An angle-dependent inverse-square term in two dimensions

(a) In polar coordinates in two dimensions, let K = −∇² + r² + V(θ)/r² with V = 2 − (1/20) cos θ + 2 cos 2θ (ħ²/2m = 1). Decide whether K is bounded below, and if so enclose its lowest energy E₀.
(b) As in (a), with V = 2 − (1/2) cos θ + 2 cos 2θ.
(c) As in (a), with V = 2 − cos θ + 2 cos 2θ.

Bounds are rounded outwards (lower ones down, upper ones up). Gaps and percentages come from the rounded numbers as printed.

(a) Let Λ be the lowest level of the angular operator H = −d²/dθ² + V. The radial problem has Λ/r², so by Hardy's inequality K is bounded below if Λ > 0, and not if Λ < 0. The ground state of H has no node, so work among states even in θ. With c = cos θ ∈ [−1, 1], V = 4c² − c/20.

For real W(θ), integrating ‖ψ′ + Wψ‖² by parts gives H = A†A + U, with A = d/dθ + W and U = V + W′ − W². As A†A ≥ 0, Λ ≥ inf U, and a number lies under U if the difference can be written with no negative term. With W = ac sin θ, U = a²c⁴ + (−a² + 2a + 4)c² − c/20 − a, and inf U is largest near a = −1.44. For W = −(3c/2) sin θ,
  W′ = 3/2 − 3c² and W² = 9c²/4 − 9c⁴/4
  U = 9c⁴/4 − 5c²/4 − c/20 + 3/2
  U − 32/25 = 9c⁴/4 − 5c²/4 − c/20 + 11/50 = (9/4)(c² − 3/10)² + (1/10)(c − 1/4)² + 9/800 ≥ 0
so Λ ≥ 32/25 = 1.28.

Take ψ = 1 − 2c²/3, so that ψ′ = (4c/3) sin θ. Averaging over the normalized measure, ⟨cⁿ⁺²⟩/⟨cⁿ⟩ = (n + 1)/(n + 2) and odd moments vanish, so ⟨c²⟩ = 1/2, ⟨c⁴⟩ = 3/8 and ⟨c⁶⟩ = 5/16. Then
  norm = ⟨4c⁴/9 − 4c²/3 + 1⟩ = 1/6 − 2/3 + 1 = 1/2
  kinetic = ⟨−16c⁴/9 + 16c²/9⟩ = −2/3 + 8/9 = 2/9
  potential = ⟨16c⁶/9 − c⁵/45 − 16c⁴/3 + c³/15 + 4c² − c/20⟩ = 5/9 − 2 + 2 = 5/9
and Λ ≤ (2/9 + 5/9)/(1/2) = 14/9 < 1.556.

So K is bounded below. Its Friedrichs extension has E₀ = 2(1 + √Λ), which increases with Λ: E₀ ≥ 2(1 + √(32/25)) = 2 + 8√2/5 > 4.262 and E₀ ≤ 2(1 + √(14/9)) = 2 + 2√14/3 < 4.495.

So 4.262 ≤ E₀ ≤ 4.495, a gap of 5.2% of E₀ itself. Numerically (uncertified) E₀ ≈ 4.4856. On the same scale the lower bound misses it by 5.0%, and the upper by 0.21%.

(b) With c = cos θ ∈ [−1, 1], V = 4c² − c/2.

With W = (bc + a) sin θ, U = b²c⁴ + 2abc³ + (a² − b² + 2b + 4)c² + (−2ab + a − 1/2)c − a² − b, and inf U is largest near a = 0.156 and b = −1.44. For W = (1/6 − 3c/2) sin θ,
  W′ = −3c² + c/6 + 3/2 and W² = −9c⁴/4 + c³/2 + 20c²/9 − c/2 + 1/36
  U = 9c⁴/4 − c³/2 − 11c²/9 + c/6 + 53/36
  U − 19/15 = 9c⁴/4 − c³/2 − 11c²/9 + c/6 + 37/180 = (9/4)(c² − c/9 − 3/10)² + (1/10)(c + 1/12)² + 17/7200 ≥ 0
so Λ ≥ 19/15 > 1.266.

Take ψ = 1 + c/10 − 3c²/5, so that ψ′ = (6c/5 − 1/10) sin θ. Averaging over the normalized measure, ⟨cⁿ⁺²⟩/⟨cⁿ⟩ = (n + 1)/(n + 2) and odd moments vanish, so ⟨c²⟩ = 1/2, ⟨c⁴⟩ = 3/8 and ⟨c⁶⟩ = 5/16. Then
  norm = ⟨9c⁴/25 − 3c³/25 − 119c²/100 + c/5 + 1⟩ = 27/200 − 119/200 + 1 = 27/50
  kinetic = ⟨−36c⁴/25 + 6c³/25 + 143c²/100 − 6c/25 + 1/100⟩ = −27/50 + 143/200 + 1/100 = 37/200
  potential = ⟨36c⁶/25 − 33c⁵/50 − 47c⁴/10 + 279c³/200 + 39c²/10 − c/2⟩ = 9/20 − 141/80 + 39/20 = 51/80
and Λ ≤ (37/200 + 51/80)/(27/50) = 329/216 < 1.524.

So K is bounded below. Its Friedrichs extension has E₀ = 2(1 + √Λ), which increases with Λ: E₀ ≥ 2(1 + √(19/15)) = 2 + 2√285/15 > 4.250 and E₀ ≤ 2(1 + √(329/216)) = 2 + √1974/18 < 4.469.

So 4.250 ≤ E₀ ≤ 4.469, a gap of 4.9% of E₀ itself. Numerically (uncertified) E₀ ≈ 4.4609. On the same scale the lower bound misses it by 4.7%, and the upper by 0.18%.

(c) With c = cos θ ∈ [−1, 1], V = 4c² − c.

With W = (bc + a) sin θ, U = b²c⁴ + 2abc³ + (a² − b² + 2b + 4)c² + (−2ab + a − 1)c − a² − b, and inf U is largest near a = 0.310 and b = −1.43. For W = (3/10 − 7c/5) sin θ,
  W′ = −14c²/5 + 3c/10 + 7/5 and W² = −49c⁴/25 + 21c³/25 + 187c²/100 − 21c/25 + 9/100
  U = 49c⁴/25 − 21c³/25 − 67c²/100 + 7c/50 + 131/100
  U − 61/50 = (49/25)(c² − 3c/14 − 1/5)² + (3/125)(c − 7/12)² + 103/30000 ≥ 0
so Λ ≥ 61/50 = 1.22.

Take ψ = 1 + c/5 − 3c²/5, so that ψ′ = (6c/5 − 1/5) sin θ. Averaging over the normalized measure, ⟨cⁿ⁺²⟩/⟨cⁿ⟩ = (n + 1)/(n + 2) and odd moments vanish, so ⟨c²⟩ = 1/2, ⟨c⁴⟩ = 3/8 and ⟨c⁶⟩ = 5/16. Then
  norm = ⟨9c⁴/25 − 6c³/25 − 29c²/25 + 2c/5 + 1⟩ = 27/200 − 29/50 + 1 = 111/200
  kinetic = ⟨−36c⁴/25 + 12c³/25 + 7c²/5 − 12c/25 + 1/25⟩ = −27/50 + 7/10 + 1/25 = 1/5
  potential = ⟨36c⁶/25 − 33c⁵/25 − 22c⁴/5 + 69c³/25 + 18c²/5 − c⟩ = 9/20 − 33/20 + 9/5 = 3/5
and Λ ≤ (1/5 + 3/5)/(111/200) = 160/111 < 1.442.

So K is bounded below. Its Friedrichs extension has E₀ = 2(1 + √Λ), which increases with Λ: E₀ ≥ 2(1 + √(61/50)) = 2 + √122/5 > 4.209 and E₀ ≤ 2(1 + √(160/111)) = 2 + 8√1110/111 < 4.402.

So 4.209 ≤ E₀ ≤ 4.402, a gap of 4.4% of E₀ itself. Numerically (uncertified) E₀ ≈ 4.3859. On the same scale the lower bound misses it by 4.0%, and the upper by 0.37%.